A lower bound from an effective Hamiltonian: 6 electrons in 5 orbitals of malononitrile

Malononitrile (C₃H₂N₂, SMILES N#CCC#N, with its heavy atoms numbered from the left). Bond lengths in Å: N1–C2 1.14; C2–C3 1.45. We keep 6 electrons in 5 localized RHF/6-31G orbitals, and freeze the other 28. Filled in the mean field: 1 = σ(C2–C3), 2 = sp(N1), 3 = π(N1–C2). Empty: 4 = π*(N1–C2), 5 = σ*(C2–C3).
H = Σ h_pq E_pq + ½ Σ (pq|rs) (E_pq E_rs − δ_qr E_ps), where E_pq = a†_p↑ a_q↑ + a†_p↓ a_q↓. It is defined by these rounded integrals, in millihartree, with h_pq = h_qp and (pq|rs) = (qp|rs) = (rs|pq). Any others are small, and are set to zero.
h11 = −2842, h22 = −2819, h33 = −2705, h44 = −2378, h55 = −1729, h12 = 29, h15 = −262, h25 = −42, h34 = −115
(11|11) = 707, (11|22) = 245, (11|33) = 378, (11|44) = 426, (11|55) = 660, (22|22) = 768, (22|33) = 485, (22|44) = 503, (22|55) = 241, (33|33) = 524, (33|44) = 530, (33|55) = 365, (44|44) = 561, (44|55) = 412, (55|55) = 670
(13|13) = 21, (14|14) = 32, (15|15) = 153, (23|23) = 43, (24|24) = 57, (25|25) = 3, (34|34) = 159, (35|35) = 13, (45|45) = 26
(11|12) = 8, (11|15) = 24, (11|25) = −12, (11|34) = −121, (22|12) = −4, (22|15) = 43, (22|25) = 33, (22|34) = 172, (33|12) = −6, (33|15) = 83, (33|25) = 13, (33|34) = 34, (44|12) = −5, (44|15) = 95, (44|25) = 13, (44|34) = 20, (55|12) = 8, (55|15) = −8, (55|25) = −12, (55|34) = −113
(12|15) = −7, (13|14) = −25, (13|23) = −3, (13|24) = 4, (13|35) = 15, (13|45) = −22, (14|24) = −11, (14|35) = −19, (14|45) = 27, (15|25) = 7, (15|34) = −37, (23|24) = 46, (23|45) = 3, (24|35) = 6, (24|45) = −5, (25|34) = 13, (35|45) = −18

The aim is a lower bound on the lowest singlet level of one symmetry from a small matrix. The search is for the few configurations that have to be treated exactly. The exact low levels and their states were computed first, by diagonalization. No proof relies on them, but they were used to pose the problem, and help to choose the symmetry, where to start, which bounds to try or keep and when to stop. A ket such as |22ud0⟩ is the normalized, spin-adapted configuration with those occupations n1, n2, …, where u and d are single electrons that raise and lower the running spin by ½ (Condon–Shortley phases, creators in orbital order). Numbers are shown rounded, so 0.00 need not be exactly zero, and bounds are rounded outwards. Any number whose inputs aren't all shown comes from unrounded values, and a list of the lowest or largest may stop within a tie.

Setting up
Every term of H conserves the parity of n3 + n4. E₁ ≤ E₂ ≤ … are the levels of H on the 28 singlet configurations of 6 electrons with n3 + n4 even.
Measure energies from ⟨22200|H|22200⟩ = 2h11 + 2h22 + 2h33 + (11|11) + (22|22) + (33|33) + 4(11|22) + 4(11|33) + 4(22|33) − 2(13|13) − 2(23|23) = −2·2842 − 2·2819 − 2·2705 + 707 + 768 + 524 + 4·245 + 4·378 + 4·485 − 2·21 − 2·43 = −10429. The mean field of |22200⟩, F_pq = h_pq + Σ_r n_r [(pq|rr) − ½(pr|rq)], has F11 = −910, F22 = −634, F33 = −519, F44 = 292, F55 = 634 and F12 = 24, with the rest at most 1 in size.
The lowest diagonal energies:
  |22200⟩ at 0
  ⟨22ud0|H|22ud0⟩ = F44 − F33 − (33|44) + 2(34|34) = 292 + 519 − 530 + 2·159 = 599 (π → π*)
  ⟨22020|H|22020⟩ = 2F44 − 2F33 + (33|33) + (44|44) − 4(33|44) + 2(34|34) = 2·292 + 2·519 + 524 + 561 − 4·530 + 2·159 = 905 (π² → π*²)
  ⟨2u20d|H|2u20d⟩ = F55 − F22 − (22|55) + 2(25|25) = 634 + 634 − 241 + 2·3 = 1033 (sp(N1) → σ*)

Round 1
Gershgorin's theorem, with positive weights w, comes from a square (w_g c_f ± w_f c_g)² in the amplitudes of each two coupled configurations. Outside a chosen model space, it puts H above the diagonal matrix G_f = H_ff − R_f/w_f, with R_f = Σ |H_fg| w_g over the others outside. If the model space has m configurations, then by min-max level m + 1 is at least the lowest row G_f.
Take |22200⟩ as the model space. Equal weights give:
  |22ud0⟩: 599 − (153 to |02ud2⟩ + 65 to |20220⟩ + 55 to |u202d⟩ + 220 to 13 others) = 106
  |22020⟩: 905 − (153 to |02022⟩ + 64 to |u2udd⟩ + 43 to |20220⟩ + 143 to 11 others) = 502
  |2u20d⟩: 1033 − (270.67 to |2uudd⟩ + 246.8 to |2udud⟩ + 159 to |2u02d⟩ + 325.77 to 12 others) = 30.8
The other 24 rows are at least 499. So E₂ ≥ 30. Ten targets for unequal weights were also tried in the fold below, but gain little or nothing. Solving numerically puts the best energy e for the fold below near −67. For comparison, first take e = 0.
Let i and j run over a model space, and on the span of the other configurations let H be at least a diagonal matrix with entries b_f > e. Completing the square in their amplitudes folds them into the effective Hamiltonian M_ij = H_ij − Σ_f H_if H_fj/(b_f − e) (Löwdin's partitioning). As H − e has no more negative eigenvalues than M − e, and M falls as e rises, level k is at least the lesser of e and M's k-th eigenvalue.
Fold into |22200⟩, with b_f = G_f and e = 0. The largest terms:
  |22020⟩: coupling 159; H_ff = 905, b_f − e = 502
  |20220⟩: coupling 57; H_ff = 1283, b_f − e = 782
  |u2dud⟩: coupling 56; H_ff = 1389.5, b_f − e = 839
  |02202⟩: coupling 153; H_ff = 2131, b_f − e = 1674
Then:
  M11 = 0 − 159²/502 − 153²/1674 − 57²/782 − … = −75.1
So E₁ ≥ −75.1. As e falls from 0, M rises at the rate Σ H_1f²/(b_f − e)² = 0.12 at first, so the two meet below −75/1.12 = −66, rounded up.
Fold into |22200⟩, with b_f = G_f and e = −67. The largest terms:
  |22020⟩: coupling 159; H_ff = 905, b_f − e = 569
  |20220⟩: coupling 57; H_ff = 1283, b_f − e = 849
  |u2dud⟩: coupling 56; H_ff = 1389.5, b_f − e = 906
  |02202⟩: coupling 153; H_ff = 2131, b_f − e = 1741
Then:
  M11 = 0 − 159²/569 − 153²/1741 − 57²/849 − … = −67.82
So E₁ ≥ −67.9.
A configuration with the coupling v to M's eigenvector costs the bound v²/(b_f − e), against a second-order estimate of v²/(H_ff − e). Moving it into the model space should save about the difference, but moving in a low configuration may instead raise every b_f.
Candidates:
  |22ud0⟩: H_ff = 599, v = 0, cost 0, estimate 0
  |22020⟩: H_ff = 905, v = 159, cost 44, estimate 26
  |2u20d⟩: H_ff = 1033, v = 0, cost 0, estimate 0
  |20220⟩: H_ff = 1283, v = 57, cost 3.8, estimate 2.4
  |02202⟩: H_ff = 2131, v = 153, cost 13, estimate 11
Moving in each pair, with a new scan of the targets for each, but keeping equal weights where they do nearly as well:
  |22ud0⟩ and |22020⟩, with equal weights: E₁ ≥ −48.40
  |22ud0⟩ and |2u20d⟩, with t = 830: E₁ ≥ −52.18
  |22ud0⟩ and |20220⟩, with t = 630: E₁ ≥ −58.62
  |22ud0⟩ and |02202⟩, with t = 630: E₁ ≥ −58.11
  |22020⟩ and |2u20d⟩, with equal weights: E₁ ≥ −48.46
  |22020⟩ and |20220⟩, with equal weights: E₁ ≥ −47.75
  |22020⟩ and |02202⟩, with equal weights: E₁ ≥ −46.00
  |2u20d⟩ and |20220⟩, with t = 530: E₁ ≥ −57.25
  |2u20d⟩ and |02202⟩, with t = 0.5 H_ff + 190: E₁ ≥ −56.49
  |20220⟩ and |02202⟩, with t = 520: E₁ ≥ −57.03

Round 2
Take |22200⟩, |22020⟩ and |02202⟩ as the model space. Equal weights give:
  |22ud0⟩: 599 − (153 to |02ud2⟩ + 65 to |20220⟩ + 55 to |u202d⟩ + 200 to 12 others) = 126
  |2u20d⟩: 1033 − (270.67 to |2uudd⟩ + 246.8 to |2udud⟩ + 159 to |2u02d⟩ + 315.87 to 11 others) = 40.7
The other 23 rows are at least 521. So E₄ ≥ 40.
Fold into |22200⟩, |22020⟩ and |02202⟩, with b_f = G_f and e = −46. The largest terms:
  |20220⟩: couplings 57, 43, 0; H_ff = 1283, b_f − e = 871
  |u220d⟩: couplings −1.4, 0, −47; H_ff = 1190, b_f − e = 772
  |u2udd⟩: couplings −31, −64, −64; H_ff = 1652.5, b_f − e = 1185
  |u2dud⟩: couplings 56, −7, −7; H_ff = 1389.5, b_f − e = 899
  |02022⟩: couplings 0, 153, 159; H_ff = 3028, b_f − e = 2803
Then:
  M11 = 0 − 57²/871 − 56²/899 − 31²/1185 − … = −9.78
  M22 = 905 − 153²/2803 − 64²/1185 − 20²/172 − … = 886.87
  M33 = 2131 − 159²/2803 − 64²/1185 − 47²/772 − … = 2111.66
  M23 = 0 − 153·159/2803 − 64·64/1185 − 26·21/1689 + … = −12.83
  M12 = 159 − 57·43/871 − 31·64/1185 − 12·23/568 + … = 153.64
M's lower triangle:
  |22200⟩: −9.78
  |22020⟩: 153.64, 886.87
  |02202⟩: 151.32, −12.83, 2111.66
Its eigenvalues are −46.00, 912.34 and 2122.40. So E₁ ≥ −46.
The eigenvector for E₁ is (0.98, −0.16, −0.07). Candidates:
  |22ud0⟩: H_ff = 599, v = 3.2, cost 0.061, estimate 0.016
  |2u20d⟩: H_ff = 1033, v = −0.69, cost 0.006, estimate 0.000
  |2udud⟩: H_ff = 1522, v = −17.6, cost 0.38, estimate 0.20
  |20220⟩: H_ff = 1283, v = 49, cost 2.8, estimate 1.8
  |u2dud⟩: H_ff = 1389.5, v = 56.7, cost 3.6, estimate 2.2
Moving in each pair, with a new scan of the targets for each, but keeping equal weights where they do nearly as well:
  |22ud0⟩ and |2u20d⟩, with t = 1060: E₁ ≥ −44.54
  |22ud0⟩ and |2udud⟩, with equal weights: E₁ ≥ −45.36
  |22ud0⟩ and |20220⟩, with equal weights: E₁ ≥ −44.96
  |22ud0⟩ and |u2dud⟩, with equal weights: E₁ ≥ −44.33
  |2u20d⟩ and |2udud⟩, with equal weights: E₁ ≥ −45.55
  |2u20d⟩ and |20220⟩, with equal weights: E₁ ≥ −45.01
  |2u20d⟩ and |u2dud⟩, with equal weights: E₁ ≥ −44.43
  |2udud⟩ and |20220⟩, with equal weights: E₁ ≥ −44.71
  |2udud⟩ and |u2dud⟩, with equal weights: E₁ ≥ −44.37
  |20220⟩ and |u2dud⟩, with equal weights: E₁ ≥ −43.65

Round 3
Take |22200⟩, |22020⟩, |02202⟩, |20220⟩ and |u2dud⟩ as the model space. Equal weights give:
  |22ud0⟩: 599 − (153 to |02ud2⟩ + 55 to |u202d⟩ + 52 to |u220d⟩ + 132 to 10 others) = 207
  |2u20d⟩: 1033 − (270.67 to |2uudd⟩ + 246.78 to |2udud⟩ + 159 to |2u02d⟩ + 308.8 to 10 others) = 47.75
The other 21 rows are at least 547. So E₆ ≥ 47.
Fold into |22200⟩, |22020⟩, |02202⟩, |20220⟩ and |u2dud⟩, with b_f = G_f and e = −43.65. The largest terms:
  |22ud0⟩: couplings 0, −20, 0, −65, −16; H_ff = 599, b_f − e = 251
  |u220d⟩: couplings −1.4, 0, −47, 0, −11; H_ff = 1190, b_f − e = 780
  |u2udd⟩: couplings −31, −64, −64, 0, −231; H_ff = 1652.5, b_f − e = 1414
  |u022d⟩: couplings 0, 0, 0, 107, 33; H_ff = 2462, b_f − e = 2110
  |02022⟩: couplings 0, 153, 159, 0, 56; H_ff = 3028, b_f − e = 2856
  |00222⟩: couplings 0, 0, 57, 153, 0; H_ff = 3392, b_f − e = 3129
Then:
  M11 = 0 − 31²/1414 − 32²/1815 − 19²/844 − … = −2.38
  M22 = 905 − 153²/2856 − 64²/1414 − 20²/251 − … = 890.53
  M33 = 2131 − 159²/2856 − 64²/1414 − 47²/780 − … = 2112.60
  M44 = 1283 − 65²/251 − 153²/3129 − 107²/2110 − … = 1249.82
  M25 = −7 − 64·231/1414 − 153·56/2856 − 20·16/251 + … = −20.85
M's lower triangle:
  |22200⟩: −2.38
  |22020⟩: 156.33, 890.53
  |02202⟩: 151.16, −12.04, 2112.60
  |20220⟩: 56.47, 38.06, −1.98, 1249.82
  |u2dud⟩: 51.02, −20.85, −20.83, −6.17, 1345.31
Its eigenvalues are −43.65, 910.23, 1257.79, 1347.77 and 2123.73. So E₁ ≥ −43.65.

A trial state for E₁
Let ψ be the normalized lowest state in a trial space of selected configurations, with the mean μ (an upper bound), the residual r = (H − μ)ψ and the variance σ² = |r|². Select |22200⟩, |22020⟩, |02202⟩, |20220⟩ and |u2dud⟩. Then μ = −41.68 and σ² = 3170. Here ψ = 0.98|22200⟩ − 0.16|22020⟩ − 0.07|02202⟩ − 0.04|u2dud⟩ − 0.04|20220⟩.
The largest |r| are 38 on |02022⟩, 27 on |02220⟩ and 16 on |2udud⟩. Add all above 10, which takes the trial space from five to 10 configurations. Then μ = −42.89 and σ² = 411.

Result
So E₁ lies in [−43.65, −42.8], a window of 0.85. Diagonalization gives E₁ = −43.145 and E₂ = 573 (computed).

A second case: the out-of-plane π electrons of malononitrile with its C3–H6 and C3–H7 bonds stretched to 1.40 Å

Malononitrile (C₃H₂N₂, SMILES N#CCC#N, with its heavy atoms numbered from the left), with its C3–H6 and C3–H7 bonds stretched from 1.10 to 1.40 Å. Bond lengths in Å: N1–C2, C4–N5 1.14. We keep 4 electrons in 4 delocalized RHF/6-31G orbitals, named by their main parts, and freeze the other 30. Filled in the mean field: 1 = p(N1) + p(C2) + p(C4) + p(N5), 2 = p(N1) + p(C2) − p(C4) − p(N5). Empty: 3 = p(N1) − p(C2) + p(C4) − p(N5), 4 = p(N1) − p(C2) − p(C4) + p(N5).
Now H has these integrals:
h11 = −1348, h22 = −1349, h33 = −954, h44 = −904, h14 = 7, h23 = 11
(11|11) = 336, (11|22) = 338, (11|33) = 346, (11|44) = 342, (22|22) = 340, (22|33) = 348, (22|44) = 344, (33|33) = 368, (33|44) = 364, (44|44) = 361
(12|12) = 184, (13|13) = 77, (14|14) = 79, (23|23) = 86, (24|24) = 74, (34|34) = 194
(11|14) = 7, (11|23) = 7, (22|14) = 6, (22|23) = 5, (33|23) = −1, (44|14) = −3, (44|23) = −4
(12|13) = 29, (12|24) = 25, (12|34) = 183, (13|24) = 76, (13|34) = 24, (14|23) = 82, (24|34) = 20

The aim is a lower bound on the lowest singlet level of one symmetry from a small matrix. The search is for the few configurations that have to be treated exactly. Again the exact levels and states were used to pose the problem, and help to choose the symmetry, where to start, which bounds to try or keep and when to stop.

Setting up
Every term of H conserves the parity of n2 + n3. E₁ ≤ E₂ ≤ … are the levels of H on the 12 singlet configurations of 4 electrons with n2 + n3 even.
Measure energies from ⟨2200|H|2200⟩ = 2h11 + 2h22 + (11|11) + (22|22) + 4(11|22) − 2(12|12) = −2·1348 − 2·1349 + 336 + 340 + 4·338 − 2·184 = −3734. The mean field of |2200⟩ has F11 = −520, F22 = −517, F33 = 271 and F44 = 315, with the rest at most 1 in size.
The lowest diagonal energies:
  |2200⟩ at 0
  ⟨2ud0|H|2ud0⟩ = F33 − F22 − (22|33) + 2(23|23) = 271 + 517 − 348 + 2·86 = 612
  ⟨u20d|H|u20d⟩ = F44 − F11 − (11|44) + 2(14|14) = 315 + 520 − 342 + 2·79 = 651
  |uudd⟩ at 1041, |0220⟩ at 1056, |2020⟩ at 1064

Round 1
Take |2200⟩ as the model space. To reach a target t, start at w = 1 and keep raising each weight to the first whole number above R_f/(H_ff − t).
Take the target t = 0.5 H_ff − 320, the best for the fold below of ten that were tried, each raised by bisection as far as limited weights allow. Five rows fall short, the worst needing 1012/848 = 1.2 for |0220⟩, 1015/888.5 = 1.1 for |2002⟩ and 1346/1060.5 = 1.3 for |udud⟩. The weights settle at 24 for |udud⟩; 21 for |0220⟩ and |2020⟩; 20 for |2002⟩ and |0202⟩; 14 for |uudd⟩; 9 for |0022⟩; 5 for |u20d⟩; 4 for |2ud0⟩; 3 for |u02d⟩ and |0ud2⟩. For example:
  |udud⟩: 1481 − (290·21 to |0220⟩ + 284·21 to |2020⟩ + 13188 to 8 others)/24 = 429
Fold into |2200⟩, with b_f = 0.5 H_ff − 320 and e = −118. This e is a round value near the best one, which was found numerically. The largest terms:
  |2020⟩: coupling 86; H_ff = 1064, b_f − e = 330
  |udud⟩: coupling −158; H_ff = 1481, b_f − e = 538.5
  |0220⟩: coupling 77; H_ff = 1056, b_f − e = 326
  |0202⟩: coupling 79; H_ff = 1157, b_f − e = 376.5
Then:
  M11 = 0 − 158²/538.5 − 86²/330 − 77²/326 − … = −118.85
So E₁ ≥ −118.9.
Candidates:
  |2020⟩: H_ff = 1064, v = 86, cost 22, estimate 6.3
  |udud⟩: H_ff = 1481, v = −158, cost 46, estimate 16
  |0220⟩: H_ff = 1056, v = 77, cost 18, estimate 5.1
Moving in each one, with a new scan of the targets for each:
  |2020⟩, with t = 0.8 H_ff − 520: E₁ ≥ −80.3
  |udud⟩, with t = 0.8 H_ff − 360: E₁ ≥ −122.8
  |0220⟩, with t = 0.8 H_ff − 520: E₁ ≥ −82.9

Round 2
Take |2200⟩ and |2020⟩ as the model space.
Take the target t = 0.8 H_ff − 520. Four rows fall short, the worst needing 828/731 = 1.1 for |0220⟩, 920/751 = 1.2 for |0202⟩ and 1062/816 = 1.3 for |udud⟩. The weights settle at 33 for |udud⟩; 31 for |0202⟩; 27 for |0220⟩; 26 for |2002⟩; 17 for |uudd⟩; 14 for |0022⟩; 6 for |u20d⟩ and |0ud2⟩; 5 for |2ud0⟩ and |u02d⟩. For example:
  |udud⟩: 1481 − (284·31 to |0202⟩ + 290·27 to |0220⟩ + 10122 to 7 others)/33 = 670
Fold into |2200⟩ and |2020⟩, with b_f = 0.8 H_ff − 520 and e = −80.3. The largest terms:
  |2002⟩: couplings 74, 194; H_ff = 1137, b_f − e = 470
  |uudd⟩: couplings 10, 142; H_ff = 1041, b_f − e = 393
  |udud⟩: couplings −158, 284; H_ff = 1481, b_f − e = 745
  |0220⟩: couplings 77, 184; H_ff = 1056, b_f − e = 405
  |0202⟩: couplings 79, 0; H_ff = 1157, b_f − e = 486
Then:
  M11 = 0 − 158²/745 − 77²/405 − 79²/486 − … = −73.0
  M22 = 1064 − 284²/745 − 184²/405 − 194²/470 − … = 733.3
  M12 = 86 + 158·284/745 − 77·184/405 − 74·194/470 + … = 77.1
M's lower triangle:
  |2200⟩: −73.0
  |2020⟩: 77.14, 733.34
Its eigenvalues are −80.3 and 740.7. So E₁ ≥ −80.3.
The eigenvector for E₁ is (1.00, −0.09). Candidates:
  |udud⟩: H_ff = 1481, v = −184, cost 45, estimate 22
  |0220⟩: H_ff = 1056, v = 59, cost 8.7, estimate 3.1
  |0202⟩: H_ff = 1157, v = 79, cost 13, estimate 5.0
Moving in each pair, with a new scan of the targets for each:
  |udud⟩ and |0220⟩, with t = 0.8 H_ff − 140: E₁ ≥ −64.4
  |udud⟩ and |0202⟩, with t = 0.9 H_ff − 190: E₁ ≥ −58.7
  |0220⟩ and |0202⟩, with t = 0.9 H_ff − 290: E₁ ≥ −62.5

Round 3
Take |2200⟩, |2020⟩, |udud⟩ and |0202⟩ as the model space.
Take the target t = 0.9 H_ff − 190. Five rows fall short, the worst needing 318/294 = 1.1 for |uudd⟩, 344/296 = 1.2 for |0220⟩ and 347/304 = 1.1 for |2002⟩. The weights settle at 37 for |uudd⟩; 36 for |0220⟩; 35 for |2002⟩; 32 for |2ud0⟩ and |u20d⟩; 29 for |u02d⟩; 28 for |0ud2⟩; 20 for |0022⟩. For example:
  |uudd⟩: 1041 − (132·36 to |0220⟩ + 132·35 to |2002⟩ + 1486 to 5 others)/37 = 748
Fold into |2200⟩, |2020⟩, |udud⟩ and |0202⟩, with b_f = 0.9 H_ff − 190 and e = −58.7. The largest terms:
  |2002⟩: couplings 74, 194, 290, 184; H_ff = 1137, b_f − e = 892
  |u20d⟩: couplings 1.4, 0, 13, −13; H_ff = 651, b_f − e = 455
  |uudd⟩: couplings 10, 142, −12, 142; H_ff = 1041, b_f − e = 806
  |0220⟩: couplings 77, 184, 290, 194; H_ff = 1056, b_f − e = 819
  |0ud2⟩: couplings 0, 0, 9.2, −17; H_ff = 1566, b_f − e = 1278
  |0022⟩: couplings 0, 79, −158, 86; H_ff = 1815, b_f − e = 1502
Then:
  M11 = 0 − 77²/819 − 74²/892 − 10²/806 − … = −13.5
  M22 = 1064 − 194²/892 − 184²/819 − 142²/806 − … = 951.0
  M33 = 1481 − 290²/819 − 290²/892 − 158²/1502 − … = 1266.7
  M44 = 1157 − 194²/819 − 184²/892 − 142²/806 − … = 1042.6
  M23 = 284 − 184·290/819 − 194·290/892 + 79·158/1502 + … = 166.3
M's lower triangle:
  |2200⟩: −13.52
  |2020⟩: 50.8, 951.0
  |udud⟩: −209.2, 166.3, 1266.7
  |0202⟩: 43.7, −113.2, 167.2, 1042.6
Its eigenvalues are −58.7, 792.6, 1113.9 and 1399.0. So E₁ ≥ −58.7.

A trial state for E₁
Select |2200⟩, |2020⟩, |udud⟩ and |0202⟩. Then μ = −40.5 and σ² = 13300. Here ψ = 0.98|2200⟩ + 0.14|udud⟩ − 0.11|2020⟩ − 0.10|0202⟩.
The largest |r| are 77 on |0220⟩, 73 on |2002⟩ and 40 on |0022⟩. Add all above 30, which takes the trial space from four to seven configurations. Then μ = −53.6 and σ² = 62.0.

Result
So E₁ lies in [−58.7, −53.6], a window of 5.1. Diagonalization gives E₁ = −53.70 and E₂ = 563 (computed).